Model of an ion on a combination sideband and a blue sideband with a Kerr term: second level of a sector

A doublet (σz = ±1, σ₊ = σ₋† = |↑⟩⟨↓|) couples to untruncated oscillators a and b. In units of a's quantum,
H = a†a + b†b + σz + 0.25a†²a² + 0.25(abσ₊ + a†b†σ₋) + (a†σ₊ + aσ₋).
Enclose the second-lowest eigenvalue E among the states that H connects to |0,0,↑⟩ (no quanta in a, none in b).

Bounds, which may include a small safety margin, are rounded outwards (lower ones down, upper ones up). Gaps come from the printed numbers.

aσ₋ annihilates |0,0,↑⟩, and a†b†σ₋ and a†σ₊ alternately generate |0,0,↑⟩, |1,1,↓⟩, |2,1,↑⟩, |3,2,↓⟩, |4,2,↑⟩, …. In this chain d(n) = ⟨n|H|n⟩ and β(n) = ⟨n−1|H|n⟩², counting sites from 0.
|2j,j,↑⟩: d(2j) = 2j + j + 1 + 0.25(2j)(2j−1) = j² + 2.5j + 1, β(2j) = 2j.
|2j+1,j+1,↓⟩: d(2j+1) = (2j+1) + (j+1) − 1 + 0.25(2j+1)(2j) = j² + 3.5j + 1, β(2j+1) = 0.0625(2j+1)(j+1).
Thus d = 1, 1, 4.5, 5.5, 10, 12, 17.5, 20.5, … and β = 0, 0.0625, 2, 0.375, 4, 0.9375, 6, 1.75, ….

For any weight q > 0, a link can lower the energy by at most qψ(n)² + (β/q)ψ(n−1)², by a completed square. So H ≥ diag R, with R(n) = d(n) − q(n) − β(n+1)/q(n+1) and q(0) = 0. For the tail, q(2j) = 1.6(2j) and q(2j+1) = 1.25(2j+1) give
R(2j) = j² + 2.5j + 1 − 1.6(2j) − 0.05(j+1) = j² − 0.75j + 0.95,
R(2j+1) = j² + 3.5j + 1 − 1.25(2j+1) − 0.625 = j² + j − 0.875.
Beyond site 4, R(n) ≥ R(5) = 5.125 ≥ x = 1.089, so there the pivots of H − x, eliminated inwards by p(n) = d(n) − x − β(n+1)/p(n+1), are at least q(n). From q(5) = 6.25, rounding down:
p(4): 8.911 − 0.9375/6.25 → 8.761
p(3): 4.411 − 4/8.761 → 3.954
p(2): 3.411 − 0.375/3.954 → 3.316
p(1): −0.089 − 2/3.316 → −0.693
p(0): −0.089 + 0.0625/0.693 → 0.001
With one negative pivot, Sylvester's law of inertia allows at most one level below x, so E ≥ 1.089.

Cutting the chain after site 4 can only raise each level (Ritz). At x = 1.092, rounding up:
p(4): 8.908 → 8.908
p(3): 4.408 − 4/8.908 → 3.959
p(2): 3.408 − 0.375/3.959 → 3.314
p(1): −0.092 − 2/3.314 → −0.695
p(0): −0.092 + 0.0625/0.695 → −0.002
Two are negative, so E < 1.092.

Likewise, with more digits and enough sites to converge, for levels 1 to 3:
level | uncoupled | lower | upper
1 | 1 | 0.3986 | 0.3987
2 | 1 | 1.0901 | 1.0902
3 | 4.5 | 4.3102 | 4.3103
Levels 1 and 2 stay at least 0.691 apart.

Levels 1 to 3 have the mean spacing D ≈ 1.96. Each row is a separate certificate, whose pivots keep more digits than the worked ones.
last site kept | lower (pivots) | upper (chain cut there) | gap/D | time
1 | 1.08 | 1.26 | 0.092 | 4 ms
2 | 1.0900 | 1.0921 | 0.0011 | 4 ms
3 | 1.09004 | 1.09034 | 1.5e-4 | 4 ms
4 | 1.0901296 | 1.0901334 | 1.9e-6 | 4 ms
5 | 1.09013111 | 1.09013125 | 7.1e-8 | 5 ms
6 | 1.0901311682 | 1.0901311693 | 5.6e-10 | 4 ms

The uncertified eigenvector's largest weights are 86.6% on |0,0,↑⟩, 11.3% on |1,1,↓⟩ and 2.0% on |2,1,↑⟩, with ⟨a†a⟩ ≈ 0.155, ⟨b†b⟩ ≈ 0.134 and ⟨σz⟩ ≈ 0.774.